An infinite capped chair honeycomb sheet of SiH, with a cell of 7.3 bohr and model ions

The sheet has two axes of 7.3 bohr at 120°, and each cell holds Si at ±(1/3, 2/3, 0.65) and H at ±(1/3, 2/3, 3.5), given as two fractions of those axes and a height z in bohr. The atoms are clamped model ions, with Z = 4, r_c = 1 for Si, and Z = 1, r_c = 0 for H (a bare nucleus). They repel as point charges, and attract an electron by −Z[erf(2r/r_c + 2) + erf(2r/r_c − 2)]/2r. Electrons, N = 10 per cell, move in all of three-dimensional space with kinetic energy p²/2 and repulsion 1/r (atomic units). Bound the ground-state energy per cell, e, in the limit of large periodic supercells.

Bounds are rounded outwards (lower ones down, upper ones up). Gaps and percentages come from the printed numbers.

From below. Replace the repulsion by erf(r/s)/r with s = 1.8, which is smaller and has a positive Fourier transform. Its energy then lies above its tangent at any reference charge (Onsager). Neutralize each ion by Gaussian clouds ∝ exp(−r²/w²), with the charges Si 2.2 (w = 2) + 1.8 (w = 2.1); H 0.6 (w = 0.62) + 0.4 (w = 1.6). The electrons become independent, and a cloud of charge q adds q erf(r/√(w² + s²))/r to its ion's potential, which makes it short-ranged:

r | 0.5 | 1 | 2 | 3 | 5
Si | 1.0 | −0.41 | −0.59 | −0.16 | −0.0076
H | −1.5 | −0.50 | −0.089 | −0.016 | −0.00029

The constants per cell are −N/(s√π) = −3.134 for the electrons' self-energy, −5.783 for the clouds', and 1.265 from the leftover repulsions Σqq′ erfc(d/√(w² + w′² + s²))/d between sites at distance d. They come from these pairs, at unrounded d:

pair | d | number per cell | energy
Si–H | 2.850 | 2 | 0.478
Si–Si | 4.411 | 3 | 0.731
Si–H | 5.915 | 6 | 0.020
Si–Si | 7.300 | 6 | 0.032
others | – | – | 0.004

Neumann walls can only lower the levels, so cut space at a centred slab of thickness 15. Outside it the potential exceeds −0.0026, so nothing there lies below the Fermi level, −0.126. Each screened ion's potential is negative from the walls on, so adding its mirror images lowers the potential inside and makes it periodic. Those bands are certified with 2001 cosine and plane waves, where a Schur complement for the others costs 0.060, and on 100 k-points, where concavity in k costs 0.016. With both allowances they sum to at least −3.167, and the occupied ones, with all but the farthest waves' part of that complement, are:

band | near k = 0 | sampled range | electrons | energy
1 | −0.550 | −0.550 to −0.458 | 2 | −1.001
2 | −0.367 | −0.430 to −0.367 | 2 | −0.789
3 | −0.234 | −0.270 to −0.234 | 2 | −0.507
4 | −0.126 | −0.253 to −0.126 | 2 | −0.462
5 | −0.126 | −0.242 to −0.126 | 2 | −0.377
The energies total −3.136. Concavity, the farthest waves and rounding take off another 0.031.

From above. Take Bloch orbitals that vanish on the walls (1892 waves, periodic parts frozen around each of 36 k-points). Confining the electric field to the slab can only raise its energy (Thomson), which bounds the electrostatics by an Ewald sum over mirror images, whose cores only repel. The freezing damps exchange at separation r by no more than a factor 1 − (r/20)², and what lies beyond is negative and dropped.

trial state | kinetic | ions and Hartree ≤ | exchange ≤ | e ≤ | time
unpolarized | 3.866 | −9.560 | −2.674 | −8.36 | 36 s

The lower bound depends on the clouds as follows, each with its own s. The sums list the three constants in the order above, and gaps are relative to the trial state's exchange energy.

clouds | s | constants + bands | e ≥ | gap to −8.36, over 2.674 | time
points (w = 0) | 2.5 | −2.257 − 7.673 + 0.441 − 2.476 | −11.97 | 135% | 70 s
Si 4 (w = 2); H 1 (w = 0.99) | 1.8 | −3.134 − 5.880 + 1.176 − 2.982 | −10.82 | 92% | 65 s
Si 2.2 (w = 2) + 1.8 (w = 2.1); H 0.6 (w = 0.62) + 0.4 (w = 1.6) | 1.8 | −3.134 − 5.783 + 1.265 − 3.167 | −10.82 | 92% | 64 s

At fixed clouds, s trades two losses, measured here in the best trial state: the dropped repulsion erfc(r/s)/r, mirror images included, and the energy of the density's fluctuations about its mean.

s | dropped repulsion | fluctuations | constants + bands | e ≥
0.81 | 0.239 | 4.51 | −6.965 − 6.713 + 0.711 − 0.641 | −13.61
1.3 | 0.602 | 2.13 | −4.340 − 6.274 + 0.927 − 1.550 | −11.24
1.8 | 1.14 | 1.18 | −3.134 − 5.783 + 1.265 − 3.167 | −10.82
2.2 | 1.68 | 0.799 | −2.564 − 5.391 + 1.628 − 4.705 | −11.04
2.7 | 2.49 | 0.527 | −2.090 − 4.927 + 2.201 − 6.852 | −11.67

The walls can also be moved in. The spreads are the electrons' uncertified rms z.

slab | potential outside ≥ | e ≥ (Neumann) | spread | e ≤ (Dirichlet) | spread
12 | −0.043 | −10.85 | 2.18 | −8.33 | 2.12
13 | −0.018 | −10.83 | 2.16 | −8.35 | 2.15
15 | −0.0026 | −10.82 | 2.15 | −8.36 | 2.18

So −10.82 ≤ e ≤ −8.36, a gap of 0.246 per electron. Per cell it is 92% of the trial exchange energy and 29% of the upper bound's size. Narrowing the slab to 12 costs 0.03 below and 0.03 above. At s = 1.8 the two losses make up 46.3% and 48.0% of the gap, and the band sum's allowances 3.1%, which leaves 2.6% for the rest.